Lower bounds from smaller clusters, for charges (−1, −1, −1, +2, +2) of masses (2, 2, 2, 1, 1)

Five point charges move in continuous three-dimensional space, with H = Σ pᵢ²/2mᵢ + Σᵢ<ⱼ qᵢqⱼ/rᵢⱼ and ħ = 1. Particles 1 to 5 have charges −1, −1, −1, +2, +2 and masses 2, 2, 2, 1, 1. E is the bottom of the spectrum, at zero total momentum. No exclusion principle is imposed, as if identical particles were bosons or all had different internal states. Labels such as 14 name groups of particles. Bound E by splitting H.

Bounds are rounded outwards (lower ones down, upper ones up). Gaps, and percentages of them, come from the printed numbers.

If H is split into pieces, E is at least the sum of their ground energies. An attraction −g/r with kinetic energy νk²/2, where the momentum k is conjugate to the separation, has the ground energy −g²/(2ν). An isolated pair has ν = 1/mᵢ + 1/mⱼ:
attracting pairs | g | ν | energy alone
14, 15, 24, 25, 34, 35 | 2 | 1.5 | −4/3

Drop the repulsions (12, 13, 23, 45) and divide each particle's kinetic energy equally among its attractions. Rounded down, the pairs get ν₁₄ = ν₁₅ = ν₂₄ = ν₂₅ = ν₃₄ = ν₃₅ = 7/12, so E ≥ −½[6 × 4/(7/12)] ≥ −20.572. Tuning the shares was found to gain under 1%.

At zero total momentum p₁ can be eliminated, and any combination Σcₙpₙ with cⱼ − cᵢ = 1 (and c₁ = 0) is conjugate to the separation of i and j. A semidefinite program picks
k₁₄ = 0.523p₂ + 0.523p₃ + p₄ + 0.396p₅, ν₁₄ = 0.911
k₁₅ = 0.523p₂ + 0.523p₃ + 0.396p₄ + p₅, ν₁₅ = 0.911
k₂₄ = −0.523p₂ + 0.477p₄ − 0.128p₅, ν₂₄ = 0.911
k₂₅ = −0.523p₂ − 0.128p₄ + 0.477p₅, ν₂₅ = 0.911
k₃₄ = −0.523p₃ + 0.477p₄ − 0.128p₅, ν₃₄ = 0.911
k₃₅ = −0.523p₃ − 0.128p₄ + 0.477p₅, ν₃₅ = 0.911
To three decimals, Σνk² is 0.997p₂² + 0.997p₃² + 1.498p₄² + 1.498p₅² + 0.997p₂·p₃ + 0.998p₂·p₄ + 0.998p₂·p₅ + 0.998p₃·p₄ + 0.998p₃·p₅ + 0.998p₄·p₅, and twice the kinetic energy is p₂² + p₃² + 1.5p₄² + 1.5p₅² + p₂·p₃ + p₂·p₄ + p₂·p₅ + p₃·p₄ + p₃·p₅ + p₄·p₅. Unrounded, the latter minus the former is positive semidefinite. So E ≥ −½[6 × 4/0.911] ≥ −13.173.

A triple can also keep part of a repulsion. Each takes a positive part of the kinetic form, which fixes its three ν (rounded here, with their shares of the isolated values; the rest of each is spent in triples that lack that pair). Its energy is at least inf (hφ)/φ for its Hamiltonian h and any φ > 0 (Barta). Here log φ is a polynomial of 255 terms in compactified distances, and Bernstein expansions verify the infimum. With optimized shares:
145 (and likewise 245, 345): potential −1.14/r₁₄ − 1.14/r₁₅ + (4/3)/r₄₅, with ν₁₄ = 0.6758 (45%), ν₁₅ = 0.6758 (45%), ν₄₅ = 0.0565 (2.8%). Its pair 14 alone would have −0.9615, and the triple is above −0.9696.
124 (and likewise 125, 134, 135, 234, 235): potential −0.43/r₁₄ − 0.43/r₂₄ + 0.5/r₁₂, with ν₁₄ = 0.2863 (19%), ν₂₄ = 0.2863 (19%), ν₁₂ = 0.0091 (0.91%). Its pair 14 alone would have −0.3229, and the triple is above −0.3317.
So E ≥ −3 × 0.9696 − 6 × 0.3317 ≥ −4.899.

From above, 300 correlated Gaussians give E ≤ −3.687, in ball arithmetic. Relative to that energy:
pieces | E ≥ | gap | seconds
pairs, equal shares | −20.572 | 458% | –
pairs, mixed momenta | −13.173 | 257% | 0.02
triples | −4.899 | 33% | 56
Thus −4.899 ≤ E ≤ −3.687, from the row for triples. Triples close 87% of the gap that pairs leave.

The rest is uncertified. The triples' own trial energies add up to −4.864, so up to about 2.9% of their gap comes from bounding them, and the rest from the splitting. With the repulsions dropped, the best triples would give about −12.7. In the Gaussian state the repulsion is 2.30 (12, 13, 23) and 2.47 (45), or 50% of the pairs' gap of 9.486. Each triple's mean in that state exceeds its bound. The last column is the loss, relative to |E|, of the best splitting without that triple and its copies.
triple | mean | excess, over all copies | loss without it
145 (×3) | −0.8156 | 0.4620 | 90%
124 (×6) | −0.2068 | 0.7494 | 74%

The relaxations' optimal ⟨1/r⟩, beside the Gaussian state's:
pairs | coupling | pairs' optimum | triples' optimum | Gaussians
12, 13, 23 | +1 | dropped | 0.55 | 0.765
14, 15, 24, 25, 34, 35 | −2 | 2.20 | 1.1 | 1.01
45 | +4 | dropped | 0.42 | 0.618